6 repelling beads joined by 11 springs

Classical beads a to f move in a plane. Each of the springs ab, ac, ad, af, bc, bd, bf, cd, cf, de, ef has the energy r²/2, and each of the 15 pairs of beads adds −ln r, r being their distance. Springs can cross. Enclose the lowest energy E₀.

Bounds are rounded outwards (lower ones down, upper ones up), the best c down, and energies in other dimensions up. Unless stated otherwise, gaps come from the printed bounds.

For any w > 0, −ln r ≥ m(w) − wr²/2 with m = (1 + ln w)/2, and equality at w = 1/r². Giving each pair a weight w leaves Σ m(w) plus a quadratic form in the positions, with the matrix Ω = L − L(w), where L is the springs' graph Laplacian and L(w) that of the weights. So Ω ⪰ 0 proves E₀ ≥ Σ m(w).

Equal weights. The degrees are 4, 4, 4, 4, 2, 4, and det(λ − L) = λ(λ − 2)(λ − 4)(λ − 5)²(λ − 6). Its lowest nonzero root, 2, must cover the eigenvalue 6w of L(w), so w = 0.3333 (rounded down) and E₀ ≥ −0.75.

Paths. There are 11, 4 pairs at graph distances D = 1, 2. Try w = c/D². By Cauchy–Schwarz a pair's r² is at most D times the sum of r² along a shortest path, so it loads each spring there by c/D, shared equally among such paths. The loads, divided by c, are
de ef: 1 + (7/4)/2 = 1.875
ad af bd bf cd cf: 1 + (3/4)/2 = 1.375
ab ac bc: 1
Loads up to 1 keep Ω ⪰ 0, so c ≈ 0.5333. The unrounded c gives m ≈ 0.1857, −0.5075 and E₀ ≥ 0.01. Testing Ω directly allows c = 0.6666, for 1.68.

Free weights. E is convex in the Gram matrix of the beads, so its minimum in 5 dimensions is easy to find, and its unrounded distances give the best w, here rounded down.
pairs | D | r | w | m | r in 2D
ab ac bc | 1 | 0.950 | 1.1 | 0.5477 | 0.72–1.09
ad af bd bf cd cf | 1 | 1.168 | 0.732 | 0.3440 | 0.83–1.40
de ef | 1 | 1.433 | 0.487 | 0.1403 | 1.40
ae be ce | 2 | 2.190 | 0.208 | −0.2851 | 2.20–2.60
df | 2 | 1.233 | 0.657 | 0.2900 | 1.02
Ω has the diagonal 0.128, 0.128, 0.128, 0.66, 0.402, 0.66, and exact elimination finds only the positive pivots 0.128, 0.05, 0.04, 0.003, 0.003. So E₀ ≥ 3.42. Weights of 14 digits (<0.01 s) give 3.44, and with the best of 150 descents in 2D,
3.44 ≤ E₀ ≤ 3.98.

Relative to the spring energy, which the virial theorem fixes at 7.5, the gap is 63% with equal weights, 53% with paths, 31% with the best c and 7.2% with free weights. The relaxed optimum spans 4 dimensions (numerically), with Σx² = 3.49, 0.761, 0.451, 0.451 along its principal axes. The trial has Σx² = 4.30, 1.11. Of the gap, from unrounded values, 2.3% is the quadratic form Ω, and the tangents lose 97.7%, led by the rows of ad (56.6%), ab (28.6%) and ae (6.2%). The best energies found in 1D (5.85) and in 3D (3.59) obey the same bound.